Ising network of seven spins with a uniform cavity mode

With Pauli matrices X, Y, Z, and no cut-off on the quanta, whose energy is the unit,
H = h + a†a + gV(a + a†), g = 0.3,
h = 0.25(X₁ + X₂ + X₃ + X₄ + X₅ + X₆ + X₇) + Z₁Z₂ + Z₂Z₃ + Z₃Z₄ + Z₃Z₅ + Z₃Z₆ + Z₃Z₇ + Z₄Z₅ + Z₆Z₇,
V = X₁ + X₂ + X₃ + X₄ + X₅ + X₆ + X₇.
Enclose the lowest energy E.

Bounds are rounded outwards (lower ones down, upper ones up). Gaps come from the printed numbers.

h has the lowest level −4.804. With |A|² = A†A, dropping |a + gV|² leaves h − 0.09V² ≥ −7.527, where
V² = 7 + 2(X₁X₂ + X₁X₃ + X₁X₄ + X₁X₅ + X₁X₆ + X₁X₇ + X₂X₃ + X₂X₄ + X₂X₅ + X₂X₆ + X₂X₇ + X₃X₄ + X₃X₅ + X₃X₆ + X₃X₇ + X₄X₅ + X₄X₆ + X₄X₇ + X₅X₆ + X₅X₇ + X₆X₇).
The bound ignores the commutators
C = [h, V] = 2i(Y₁Z₂ + Z₁Y₂ + Y₂Z₃ + Z₂Y₃ + Y₃Z₄ + Z₃Y₄ + Y₃Z₅ + Z₃Y₅ + Y₃Z₆ + Z₃Y₆ + Y₃Z₇ + Z₃Y₇ + Y₄Z₅ + Z₄Y₅ + Y₆Z₇ + Z₆Y₇),
D = [V, C] = 8(Y₁Y₂ − Z₁Z₂ + Y₂Y₃ − Z₂Z₃ + Y₃Y₄ − Z₃Z₄ + Y₃Y₅ − Z₃Z₅ + Y₃Y₆ − Z₃Z₆ + Y₃Y₇ − Z₃Z₇ + Y₄Y₅ − Z₄Z₅ + Y₆Y₇ − Z₆Z₇),
C†C = 64 + 8(X₁X₂ + Y₁Y₃ + Z₁Z₃ + X₂X₃ + Y₂Y₄ + Z₂Z₄ + Y₂Y₅ + Z₂Z₅ + Y₂Y₆ + Z₂Z₆ + Y₂Y₇ + Z₂Z₇ + X₃X₄ + Y₃Y₄ + Z₃Z₄ + X₃X₅ + Y₃Y₅ + Z₃Z₅ + X₃X₆ + Y₃Y₆ + Z₃Z₆ + X₃X₇ + Y₃Y₇ + Z₃Z₇ + X₄X₅ + Y₄Y₅ + Z₄Z₅ + Y₄Y₆ + Z₄Z₆ + Y₄Y₇ + Z₄Z₇ + Y₅Y₆ + Z₅Z₆ + Y₅Y₇ + Z₅Z₇ + X₆X₇ + Y₆Y₇ + Z₆Z₇) + 8(Y₁Z₂Y₃Z₄ + Y₁Z₂Z₃Y₄ + Z₁Y₂Y₃Z₄ + Z₁Y₂Z₃Y₄ + Y₁Z₂Y₃Z₅ + Y₁Z₂Z₃Y₅ + Z₁Y₂Y₃Z₅ + Z₁Y₂Z₃Y₅ + Y₁Z₂Y₃Z₆ + Y₁Z₂Z₃Y₆ + Z₁Y₂Y₃Z₆ + Z₁Y₂Z₃Y₆ + Y₁Z₂Y₃Z₇ + Y₁Z₂Z₃Y₇ + Z₁Y₂Y₃Z₇ + Z₁Y₂Z₃Y₇ + Y₁Z₂Y₄Z₅ + Y₁Z₂Z₄Y₅ + Z₁Y₂Y₄Z₅ + Z₁Y₂Z₄Y₅ + Y₁Z₂Y₆Z₇ + Y₁Z₂Z₆Y₇ + Z₁Y₂Y₆Z₇ + Z₁Y₂Z₆Y₇ + Y₂Z₃Y₄Z₅ + Y₂Z₃Z₄Y₅ + Z₂Y₃Y₄Z₅ + Z₂Y₃Z₄Y₅ + Y₂Z₃Y₆Z₇ + Y₂Z₃Z₆Y₇ + Z₂Y₃Y₆Z₇ + Z₂Y₃Z₆Y₇ + Y₃Y₄Z₅Z₆ + Y₃Z₄Y₅Z₆ + Z₃Y₄Z₅Y₆ + Z₃Z₄Y₅Y₆ + Y₃Y₄Z₅Z₇ + Y₃Z₄Y₅Z₇ + Z₃Y₄Z₅Y₇ + Z₃Z₄Y₅Y₇ + Y₃Z₄Y₆Z₇ + Y₃Z₄Z₆Y₇ + Z₃Y₄Y₆Z₇ + Z₃Y₄Z₆Y₇ + Y₃Z₅Y₆Z₇ + Y₃Z₅Z₆Y₇ + Z₃Y₅Y₆Z₇ + Z₃Y₅Z₆Y₇ + Y₄Z₅Y₆Z₇ + Y₄Z₅Z₆Y₇ + Z₄Y₅Y₆Z₇ + Z₄Y₅Z₆Y₇).

Eigenstates have ⟨[H, Va]⟩ = ⟨(C − V)a − gV²⟩ = 0. Adding cg times this and its adjoint turns the square into |a + g(1 − c)V − gcC|², and leaves h − g²[(1 + c²)V² − c(1 − c)D + c²C†C]. Its lowest level, a lower bound on E for any c, is at least −7.441 at c = 0.03, −7.403 at 0.05, −7.376 at 0.1, −7.449 at 0.15 and −7.626 at 0.2 (near the best of eleven values tried, 70 ms in all). For c = 0.1 the operator is
h − 0.0909V² + 0.0081D − 0.0009C†C.

The adiabatic bound works with the coordinate q = (a + a†)/2 instead. The zero-point energy of an oscillator of frequency κ gives a†a ≥ (1 − κ²)q² − (1 − κ)/2, and what is left can be minimized at each q. The lowest level of h + 0.6qV is concave in q, so it lies above its chords, and its slope is at most 4.2 in size. At q = −2.8, −2.4, …, 2.8 it is at least −11.13, −9.626, −8.188, −6.857, −5.69, −4.732, −4.029, −4.804, −5.78, −6.962, −8.305, −9.749, −11.257, −12.806, −14.383. With κ = 0.05 the worst piece is −3.717 − 3.77q + 0.9975q² − 0.475, at q ≈ 1.890, so E ≥ −7.755. A finer and wider grid gives −7.750 at κ = 0.05, and a coherent state at q = 1.9 gives E ≤ −7.265.

Ritz gives −5.653 with 1 quantum, −6.203 with 2, −6.847 with 4, −7.257 with 8 and −7.2984969 with 16. From below, E ≥ x if every 128×128 pivot Fₙ = h + n − x − (n + 1)g²VFₙ₊₁⁻¹V is positive, where a completed square shows Fₙ ≥ n/2 for large n. With that and Ritz at 34 quanta, E is in [−7.2985036, −7.2985035] (0.8 s). Relative to the shift from h's level (≈ 2.49) the gaps are 9.2% (square), 3.1% (commutator) and 18% (adiabatic).

uncertified means | h | V² | D | C†C
lowest level at c = 0 | −3.96 | 39.59 | 38.17 | 117.56
at c = 0.1 | −3.80 | 41.21 | 34.63 | 121.76
Ritz state, with ⟨a†a⟩ ≈ 3.5 | −3.69 | 41.90 | 33.32 | 125.00

As g varies, with the lower bounds on the left:
g | square | commutator (c) | adiabatic (κ) | E | coherent state
0.075 | −4.912 | −4.897 (0.15) | −5.112 (0.7) | [−4.888, −4.887] | −4.880
0.15 | −5.287 | −5.226 (0.1) | −5.542 (0.4) | [−5.189, −5.188] | −5.157
0.225 | −6.093 | −5.969 (0.1) | −6.307 (0.15) | [−5.897, −5.896] | −5.845
0.3 | −7.527 | −7.376 (0.1) | −7.750 (0.05) | [−7.299, −7.298] | −7.265
0.45 | −12.441 | −12.315 (0.05) | −12.757 (0.05) | [−12.269, −12.268] | −12.255
0.6 | −19.868 | −19.779 (0.03) | −20.245 (0) | [−19.749, −19.748] | −19.737